Partition function of an Ising ferromagnet on a small-world ring

Spins σ = ±1 on sites a to n have H = −ΣJσσ′ over 21 bonds.
J = 1: af, an, bc, bf, cd, cj, ef, fg, gh, hm, kl, ln, mn
J = 2: ab, ag, cm, de, hi, jk, lm
J = 3: ij
Bound ln Z at kT = 4.

Bounds are rounded outwards (lower ones down, upper ones up), and the gaps between them come from the printed numbers.

As a trial state, keep only the tree ab, af, ag, bc, cj, cm, de, ef, hi, ij, jk, lm, mn. Correlations multiply along it, with t₁ = tanh(1/4) = 0.2449, t₂ = tanh(1/2) = 0.4621 and t₃ = tanh(3/4) = 0.6351, so the other bonds' J⟨σσ⟩ are: an via bcm, t₁²t₂²; bf via a, t₁t₂; cd via bafe, t₁³t₂²; fg via a, t₁t₂; gh via abcji, t₁²t₂³t₃; hm via ijc, t₁t₂²t₃; kl via jcm, t₁t₂³; ln via m, t₁t₂. Gibbs–Bogoliubov adds (3t₁t₂ + t₁²t₂² + t₁t₂³ + t₁t₂²t₃ + t₁³t₂² + t₁²t₂³t₃)/T to 14 ln 2 + 7 ln cosh(1/2) + 5 ln cosh(1/4) + ln cosh(3/4), so ln Z ≥ 11.061. Retuning the tree's correlations gives 11.115, with af moving most, to 0.49.

If a random tree contains each bond with probability ρ, then H is the mean of tree models with couplings J/ρ, and convexity bounds ln Z from above. With the two trees
ab, ag, bc, cj, de, ef, fg, hi, hm, ij, kl, lm, mn
af, ag, an, bf, cd, cm, de, gh, hi, ij, jk, lm, ln
equally likely, ln Z ≤ 14 ln 2 + (3/2) ln cosh(1) + (21/2) ln cosh(1/2) + ln cosh(3/4) ≤ 11.875. Weighting all spanning trees by Π|J| makes ρ = |J| times the effective resistance: it runs from about 0.39 on af to about 0.85 on ij. The unrounded values give 11.866.

Any n sites can hold Σρ ≤ n − 1, and within that limit the best ρ evens out |J|/ρ. Taking the densest part each time, and then contracting it, gives ij, with Σ|J| = 3 for one tree bond; then the bonds among a, b, f, g, with Σ|J| = 7 for three tree bonds; then an, bc, cj, cm, gh, hi, hm, jk, kl, lm, ln, mn, with Σ|J| = 16 for seven tree bonds; then cd, de, ef, with Σ|J| = 4 for two tree bonds. So ln Z ≤ 14 ln 2 + ln cosh(3/4) + 3 ln cosh(7/12) + 7 ln cosh(4/7) + 2 ln cosh(1/2) ≤ 11.772, whatever the signs.

Splitting Z by the relative signs of some spins merges them into one, which feels the sum of their fields. Each line bounds one branch's ln Z with its own best ρ, after any constant ΣJσσ′/T among the merged spins.
b = g: field 4a + c + 2f + h; 13 ln 2 + ln cosh(1) + 2 ln cosh(3/4) + 7 ln cosh(4/7) + 2 ln cosh(1/2) ≤ 11.2871
b = −g: field c − h; 13 ln 2 + ln cosh(3/4) + 5 ln cosh(11/20) + 3 ln cosh(1/2) + 3 ln cosh(1/3) ≤ 10.5142
b = g = m: field 4a + 3c + 2f + 2h + 2l + n; 12 ln 2 + ln cosh(1) + 3 ln cosh(3/4) + 5 ln cosh(13/20) + 2 ln cosh(1/2) ≤ 10.756
b = g = −m: field 4a − c + 2f − 2l − n; 12 ln 2 + ln cosh(1) + 2 ln cosh(3/4) + 2 ln cosh(5/8) + 3 ln cosh(1/2) + 3 ln cosh(5/12) ≤ 10.250
b = −g = m: field 3c + 2l + n; 12 ln 2 + 2 ln cosh(3/4) + 6 ln cosh(1/2) + 3 ln cosh(1/3) ≤ 9.719
b = −g = −m: field −c − 2h − 2l − n; 12 ln 2 + ln cosh(3/4) + 4 ln cosh(9/16) + 3 ln cosh(1/2) + 3 ln cosh(1/3) ≤ 9.703
The table sums Z over these branches and those of further splits, giving each its own retuned tree for the lower bound. The spins are picked greedily for the upper bound, in an untimed search. Gaps are relative to ln Z − 14 ln 2, which by enumeration is 1.629.
spins merged | ln Z ≥ | ln Z ≤ | gap | time
bg | 11.161 | 11.667 | 31% | 0.1 s
bgm | 11.230 | 11.592 | 22% | 0.2 s
bgmn | 11.249 | 11.498 | 15% | 0.4 s
bgmna | 11.254 | 11.483 | 14% | 0.7 s
bgmnaf | 11.257 | 11.488 | 14% | 1 s
bgmnafd | 11.290 | 11.429 | 8.5% | 2 s
bgmnafde | 11.290 | 11.429 | 8.5% | 3 s

Of three rings of 3 bonds, none is frustrated; of one ring of 4 bonds, none is frustrated. Enumeration gives the levels −30 (×2), −26 (×2), −24 (×8), −22 (×20), … and ln Z = 11.333. Bethe's choice ρ = 1 gives 11.205, which the bounds already show to be too low. At other temperatures, without branching, ln Z is bounded as follows.
T | tree ≥ | exact | reweighted ≤
16 | 9.78 | 9.80 | 9.85
8 | 10.04 | 10.10 | 10.25
2 | 16.14 | 16.34 | 16.96
1 | 30.72 | 30.73 | 30.84